Two electrons in a tilted box, in one dimension

Two electrons (ħ = m = 1) move in the continuum between hard walls at x = ±5, in the potential v(x) = 0.1x. They have the softened Coulomb repulsion w(r) = 1/√(r² + 0.0625). E is the lowest singlet, and E′ the lowest triplet.

Bounds, including those on w, one-electron levels and Onsager's cost, are rounded outwards (lower ones down, upper ones up). Gaps come from the printed numbers.

The lowest one-electron levels are:
orbital | free wavenumber | energy to first order in v | certified at least
1 | (1/10)π | 0.049 + 0 | −0.101
2 | (1/5)π | 0.197 + 0 | 0.200
3 | (3/10)π | 0.444 + 0 | 0.475
4 | (2/5)π | 0.790 + 0 | 0.813
5 | (1/2)π | 1.234 + 0 | 1.249
Dropping w gives E ≥ −2 × 0.101 = −0.202, and w ≥ w(10) ≥ 0.099 raises that to −0.103.

Onsager: w is positive definite, so the two electrons with countercharges 0.4 and 0.3 at −3 and 1 have energy ≥ 0, self-terms included. In place of their repulsion, v gains 0.4w(|x + 3|) + 0.3w(|x − 1|), at a cost of ½(2 + 0.4² + 0.3²)w(0) + 0.12w(4) ≤ 4.530. The new levels give E ≥ 2 × 0.500 − 4.530 = −3.530, worse than dropping w.

A preliminary trial state gives E ≤ 0.43. Bazley's inequality w ≥ P[P(w + c)⁻¹P]⁻¹P − c holds for any projection P and shift c > 0. If P keeps the orbital products with energy under the cutoff 0.43 + c, all others stay at or above 0.43, and a finite matrix gives the bound. For the orbitals (1,1) alone, ⟨w⟩ ≈ 1.286 would become 1/0.9959 − 0.2 ≈ 0.804 at c = 0.2. The cutoff 0.63 keeps (1,1), (1,2), (1,3) and (2,2), where 1/(w + 0.2) ≈ [[0.996, −0.242, 0.117, −0.281], [−0.242, 1.300, −0.567, 0.268], [0.117, −0.567, 1.715, −0.257], [−0.281, 0.268, −0.257, 1.402]]. From unrounded entries and orbital energies, H becomes [[0.697, 0.169, 0.009, 0.190], [0.169, 0.846, 0.287, −0.094], [0.009, 0.287, 0.864, 0.073], [0.190, −0.094, 0.073, 0.985]], which gives 0.418. The best trial state's main configurations in the first eight orbitals have these uncertified weights.
orbitals | energy | in that matrix's lowest state | in the best trial state
(1,2) | −0.101 + 0.200 = 0.099 | 0.3536 | 0.3670
(1,1) | −2 × 0.101 = −0.202 | 0.3407 | 0.2986
(1,3) | −0.101 + 0.475 = 0.374 | 0.1834 | 0.2004
(2,2) | 2 × 0.200 = 0.400 | 0.1223 | 0.1283
(2,3) | 0.200 + 0.475 = 0.675 | left out | 0.0025
(1,4) | −0.101 + 0.813 = 0.712 | left out | 0.0018
(1,5) | −0.101 + 1.249 = 1.148 | left out | 0.0004
all others | – | under 0.0005 | 0.0010

Rayleigh–Ritz gives upper bounds, and gaps are relative to w's effect, 0.624.
c | cutoff | states | lower | upper | gap | time
0.2 | 0.63 | 4 | 0.4181 | 0.4271 | 1.4% | 40 ms
1 | 1.43 | 10 | 0.4206 | 0.4234 | 0.45% | 40 ms
3 | 3.43 | 26 | 0.42157 | 0.42245 | 0.14% | 40 ms
10 | 10.43 | 81 | 0.42191 | 0.42204 | 0.021% | 40 ms
30 | 30.43 | 238 | 0.421962 | 0.421974 | 0.0019% | 0.10 s
So 0.421962 ≤ E ≤ 0.421974. The trial state has ⟨w⟩ ≈ 0.313 and largest natural occupations 1.379, 0.594, 0.027, under 0.001.

The same method encloses the other state.
state | bound without w | main orbitals and weight | lower | upper | minus E
lowest triplet | 0.099 | (1,2), 87% | 0.4322136 | 0.4322167 | [0.0102396, 0.0102547]

Other repulsions give:
w | E | E′ − E
0.1/√(r² + 0.0625) | [−0.08052, −0.08051] | [0.21980, 0.21982]
0.25/√(r² + 0.0625) | [0.06513, 0.06516] | [0.12942, 0.12946]
0.5/√(r² + 0.0625) | [0.22896, 0.22900] | [0.05118, 0.05123]
1.5/√(r² + 0.0625) | [0.56357, 0.56359] | [0.00271, 0.00274]